Bounds on ground-state correlations in the t–J–V model on the comb at n = 5/6

Spin-½ electrons move on an infinite one-dimensional lattice with sites A and B in each cell, and the operators c are projected so that no site is doubly occupied. Each cell's bonds, with the far end's cell offset in brackets, are of two types:
  α (backbone): A–A(1), with t = 1, V = 3, J = 2
  β (teeth): A–B, with t = 0.7, V = 2.1, J = 0.98
Coordination numbers are 3 for A, and 1 for B.

  H = Σ_bonds [−t T_ij + V n_i n_j + J(S_i·S_j − (1/4) n_i n_j)],

with T_ij = Σ_σ (c†_iσ c_jσ + h.c.), n_i = n_i↑ + n_i↓ and S_i the spin at i. There are n = 5/6 electrons per site, or 5/3 per cell, and e is the ground-state energy per site. What can be proved about ⟨n(A0) n(B0)⟩ and ⟨T(A0,A1)⟩ and about other local means, in any ground state averaged over the translations and point symmetries of H? Sites are named by position, so B1 is site B of cell 1.

Bounds and proved ranges are rounded outwards (lower ends down, upper ends up), and a tiny safety margin can shift even round values. Percentages and ratios come from the printed numbers.

Averaging also over spin rotations changes none of the means bounded here. The state's expectation values (moments) have the given density, and obey four more kinds of constraint. Minimizing and maximizing a mean over all symmetric moments that do so is a semidefinite program, whose dual certifies the range.

Positivity: ⟨O†O⟩ ≥ 0 for every O on one bond, and for all linear combinations of the following. Operators are taken from windows: those of radius 0 to 3, counted in bonds, around the sites A0 A1 hold 2, 6, 10 and 14 sites. The largest supplies c_i. That of radius 2 supplies S_i; n_i; c†_i c_j; c_i c_j; ñ_i c_j; S_i c_j; S_i S_j; S_i c_l. Here a pair i, j is a bond; l is two bonds from i; ñ_i = n_i − 2/3. Adjoints and all spin components are included. Positivity is also imposed for all O on the sites A0 A1 B1 A2. These involve 748 moments and give e ≥ 0.4622.

Energy: a ground state lies below every trial state. Uncorrelated sites, filled at random, have energy 871/576. A Fermi sea with one fixed spin direction on each site in a tripled cell (a net spin of 0.08 per site, densities that differ by up to 0.50 on equivalent sites) gives e ≤ 0.7034. Matrix-product states of bond dimension 16, 40 and 100 give e ≤ 0.5115, 0.5096 and 0.5091. So the moments' energy is held below 0.5091.

Stationarity: ⟨[H, O]⟩ = 0 for every number-conserving O. A search among O of low degree gave 13 independent equations with no new moments, raising the bound to 0.4625. An example follows. We write S_ij = ½ c†_i σ c_j + h.c. (σ being the Pauli matrices).
O = Σ_σ c†_iσ c_jσ − h.c., with i = B0, j = A0, gives after merging equivalent terms
  −1.4⟨n(A0)⟩ + 1.4⟨n(B0)⟩ + 2⟨T(B0,A1)⟩ − ⟨n(A0) T(B0,A1)⟩ − 5⟨n(A1) T(A0,B0)⟩ + 4⟨S(A0)·S(B0,A1)⟩ − 4⟨S(A1)·S(A0,B0)⟩ = 0.
From the best trial state's unrounded means these terms are about −0.94, 1.39, 0.04, −0.02, −0.39, −0.13 and 0.05, which cancel to two decimals. Without stationarity, the moments found at the lowest and highest ⟨n(A0) n(B0)⟩ make it −0.12 and −0.05.

Stability: the state is a ground state of H − μN for some chemical potential μ, so ⟨O†[H − μN, O]⟩ ≥ 0. This is imposed for linear combinations of one-site operators from the window of radius 2. Since μ is unknown, they have to conserve N. For Hermitian O it is the sum rule ⟨[O, [H, O]]⟩ ≥ 0:
  O = n(A0) gives 0.7⟨T(A0,B0)⟩ + 2⟨T(A0,A1)⟩ ≥ 0;
  O = Sᶻ(A0) gives 0.175⟨T(A0,B0)⟩ − (49/75)⟨S(A0)·S(B0)⟩ + 0.5⟨T(A0,A1)⟩ − (8/3)⟨S(A0)·S(A1)⟩ ≥ 0.

The table has the proved ranges as constraints are added, and then as some are weakened again.
constraints | ⟨n(A0) n(B0)⟩ | ⟨T(A0,A1)⟩ | seconds
single bonds and energy | 0.6666 to 0.7870 | −0.012 to 0.667 | <0.1
positivity and energy | 0.6666 to 0.6811 | 0.360 to 0.580 | 4
+ stationarity | 0.6666 to 0.6809 | 0.368 to 0.569 | 4
+ stability | 0.6666 to 0.6809 | 0.368 to 0.569 | 4
all four, with the mean-field ceiling 0.7034 | 0.6666 to 0.7322 | −0.001 to 0.575 | 4
no energy ceiling | 0.6666 to 0.8334 | −0.001 to 0.575 | 4
no energy ceiling and no stability | 0.6666 to 0.8334 | −0.562 to 0.576 | 4
For ⟨n(A0) n(B0)⟩, stationarity narrows the range by 1.4%. With no ceiling it is 12 times as wide. For ⟨T(A0,A1)⟩, stationarity narrows the range by 8.6%. With no ceiling it is 2.9 times as wide, and there stability cuts 49% of the range.

With all constraints, the proved ranges are these, beside uncertified values.
mean | bonds apart | proved range | best trial state | mean field
⟨n(B0)⟩ | 0 | 0.973 to 0.997 | 0.995 | 1.000
⟨n(A0)⟩ | 0 | 0.669 to 0.693 | 0.672 | 0.667
⟨T(A0,A1)⟩ | 1 | 0.368 to 0.569 | 0.466 | 0.333
⟨T(A0,B0)⟩ | 1 | 0.043 to 0.112 | 0.081 | 0.000
⟨T(A0,A2)⟩ | 2 | −0.240 to 0.344 | 0.066 | 0.000
⟨T(A0,B1)⟩ | 2 | −0.042 to 0.063 | 0.019 | 0.000
⟨S(A0)·S(B0)⟩ | 1 | −0.454 to −0.109 | −0.321 | −0.167
⟨S(A0)·S(A1)⟩ | 1 | −0.219 to −0.039 | −0.134 | −0.083
⟨S(A0)·S(B1)⟩ | 2 | −0.126 to 0.132 | 0.031 | 0.083
⟨S(A0)·S(A2)⟩ | 2 | −0.165 to 0.086 | −0.027 | −0.063
⟨S(A0)·S(B2)⟩ | 3 | −0.244 to 0.250 | 0.037 | 0.083
⟨n(A0) n(B0)⟩ | 1 | 0.6666 to 0.6809 | 0.6667 | 0.6667
⟨n(A0) n(A1)⟩ | 1 | 0.340 to 0.394 | 0.354 | 0.333
⟨n(A0) n(A2)⟩ | 2 | 0.355 to 0.551 | 0.432 | 0.417
⟨n(A0) n(B1)⟩ | 2 | 0.666 to 0.686 | 0.667 | 0.667
⟨n(A0) n(B2)⟩ | 3 | 0.640 to 0.709 | 0.668 | 0.667

The sign of the spin correlation is antiferromagnetic for ⟨S(A0)·S(B0)⟩ and ⟨S(A0)·S(A1)⟩, and left open for ⟨S(A0)·S(B1)⟩, ⟨S(A0)·S(A2)⟩ and ⟨S(A0)·S(B2)⟩. The ranges prove, for instance, ⟨n(B0)⟩ > ⟨n(A0)⟩, ⟨T(A0,A1)⟩ > ⟨T(A0,B0)⟩, ⟨n(A0) n(B0)⟩ > ⟨n(A0) n(A1)⟩ and ⟨n(A0) n(B1)⟩ > ⟨n(A0) n(A2)⟩. They exclude the mean-field value of ⟨n(B0)⟩, ⟨n(A0)⟩, ⟨T(A0,A1)⟩, ⟨T(A0,B0)⟩ and ⟨n(A0) n(A1)⟩. The energy itself is known to 4.6% of the 1.0031 gained over the uncorrelated sites: 0.4625 ≤ e ≤ 0.5091.